Sharing the kinetic energy among the terms of the potential −4/√r + 10√r + 10r + r^(3/2)

In the continuum in three dimensions, H = −∇² + V(r) (ħ = 1, mass ½), with V(r) = −4/√r + 10√r + 10r + r^(3/2). Bound the lowest level E for ℓ = 1, ℓ = 3 and ℓ = 5 by splitting H into four one-term problems. Errors, in brackets, are relative to the kinetic energy.

Bounds are rounded outwards (lower ones down, upper ones up), and the scaled levels ε are rounded down. Errors come from the printed numbers.

Give each term a share x of T = −∇². The lowest level of a sum is at least the sum of the lowest levels, which by scaling are 4^(4/3) ε/x^(1/3) for −4/√r, 10^(4/5) x^(1/5) ε for 10√r, 10^(2/3) x^(1/3) ε for 10r and x^(3/7) ε for r^(3/2). Each ε is the level for coefficients of unit size. It depends on λ, where the centrifugal term is (λ² − ¼)/r². Validated node counts bound ε from below. The best shares make ⟨T⟩ equal in the pieces' own ground states. Next, λ²/r² can have its own shares y, so that a piece's kinetic part is proportional to x(−d²/dr² − 1/(4r²)) + yλ²/r², and its own λ is λ√(y/x). The best y make the pieces agree on ⟨1/r²⟩ too. Moments are uncertified, as is a piece's slack, which is its energy in the true state minus its lowest level. Errors are measured from the middle of the true level's interval.

For ℓ = 1, λ = 1.5, and the true level has 21.60583 < E < 21.60584, ⟨T⟩ ≈ 8.15 and ⟨1/r²⟩ ≈ 2.34. With ε = −0.286611, 2.30049, 3.36125 and 4.25082, equal shares give −2.889 + 11.000 + 9.828 + 2.347, or E ≥ 20.28 (16%), and ⟨T⟩ ≈ 3.85, 8.80, 13.1 and 4.02. Shares 0.142, 0.275, 0.5103 and 0.0727 give −3.4883 + 11.2121 + 12.4674 + 1.3822, or E ≥ 21.573 (0.40%), with ⟨T⟩ ≈ 8.19, 8.15, 8.14 and 8.15, and ⟨1/r²⟩ ≈ 2.57, 2.36, 2.28 and 2.22. With both kinds of share:
term | x | y | own λ | ε | level | ⟨1/r²⟩ | share of slack
−4/√r | 0.095 | 0.168 | 1.9947 | −0.249209 | −3.46792 | 2.33 | 64%
10√r | 0.27 | 0.279 | 1.5248 | 2.31036 | 11.21896 | 2.34 | 8%
10r | 0.549 | 0.4873 | 1.4132 | 3.27895 | 12.46213 | 2.34 | 12%
r^(3/2) | 0.086 | 0.0657 | 1.3111 | 3.9674 | 1.38632 | 2.34 | 16%
This sums to E ≥ 21.5994 (0.079%), so y removes 80% of the error. The radial function r exp(−½(r/b)²) has ⟨H⟩ ≈ 2.5/b² − 3.40922/√b + 12.0989√b + 15.0451b + 1.91769b^(3/2). At b = 0.554 that is 8.1456 − 4.5804 + 9.0054 + 8.3350 + 0.7908, so E ≤ 21.697 (1.1%). The radial function r exp(−½(r/b)^1.6) has ⟨H⟩ ≈ 1.461071/b² − 3.0102/√b + 13.78705√b + 19.6459b + 2.88431b^(3/2). At b = 0.423 that is 8.16565 − 4.62834 + 8.96688 + 8.31022 + 0.79351, so E ≤ 21.6080 (0.027%).

For ℓ = 3, λ = 3.5, and the true level has 33.518805 < E < 33.518806, ⟨T⟩ ≈ 11.3 and ⟨1/r²⟩ ≈ 0.747. With ε = −0.184006, 2.95445, 5.05092 and 7.10007, equal shares give −1.85 + 14.13 + 14.77 + 3.92, or E ≥ 30.9 (23%), and ⟨T⟩ ≈ 2.47, 11.3, 19.7 and 6.72. Shares 0.0797, 0.249, 0.5714 and 0.0999 give −2.7149 + 14.1162 + 19.4544 + 2.6455, or E ≥ 33.501 (0.16%), with ⟨T⟩ ≈ 11.4, 11.3, 11.3 and 11.3, and ⟨1/r²⟩ ≈ 0.788, 0.754, 0.742 and 0.730. With both kinds of share:
term | x | y | own λ | ε | level | ⟨1/r²⟩
−4/√r | 0.047 | 0.0873 | 4.7701 | −0.153804 | −2.70613 | 0.747
10√r | 0.23 | 0.254 | 3.6781 | 3.00282 | 14.12131 | 0.746
10r | 0.603 | 0.5632 | 3.3825 | 4.96004 | 19.45021 | 0.747
r^(3/2) | 0.12 | 0.0955 | 3.1223 | 6.5791 | 2.65173 | 0.747
This sums to E ≥ 33.5171 (0.015%), so y removes 90% of the error. The radial function r³ exp(−½(r/b)^1.7) has ⟨H⟩ ≈ 2.8123423/b² − 2.544531/√b + 16.005363√b + 26.055242b + 4.31011b^(3/2). At b = 0.498 that is 11.339907 − 3.605729 + 11.294843 + 12.975511 + 1.514720, so E ≤ 33.51926 (0.0040%).

For ℓ = 5, λ = 5.5, and the true level has 43.126823 < E < 43.126824, ⟨T⟩ ≈ 14.2 and ⟨1/r²⟩ ≈ 0.405. With ε = −0.141309, 3.44244, 6.49301 and 9.76623, equal shares give −1.42 + 16.46 + 18.99 + 5.39, or E ≥ 39.4 (26%), and ⟨T⟩ ≈ 1.90, 13.2, 25.3 and 9.24. Shares 0.0554, 0.228, 0.5976 and 0.119 give −2.3537 + 16.1604 + 25.3853 + 3.9222, or E ≥ 43.114 (0.090%), with ⟨T⟩ ≈ 14.2, 14.2, 14.2 and 14.1, and ⟨1/r²⟩ ≈ 0.421, 0.409, 0.404 and 0.399. With both kinds of share:
term | x | y | own λ | ε | level | ⟨1/r²⟩
−4/√r | 0.031 | 0.059 | 7.5877 | −0.116179 | −2.348301 | 0.406
10√r | 0.2 | 0.232 | 5.9237 | 3.5333 | 16.157959 | 0.406
10r | 0.629 | 0.594 | 5.3448 | 6.38712 | 25.401262 | 0.405
r^(3/2) | 0.14 | 0.115 | 4.9848 | 9.0924 | 3.915015 | 0.406
This sums to E ≥ 43.12593 (0.0063%), so y removes 93% of the error. The radial function r⁵ exp(−½(r/b)^1.7) has ⟨H⟩ ≈ 3.8225615/b² − 2.256331/√b + 17.9434774√b + 32.572849b + 5.97938b^(3/2). At b = 0.52 that is 14.136692 − 3.128968 + 12.939226 + 16.937881 + 2.242132, so E ≤ 43.12697 (0.0010%).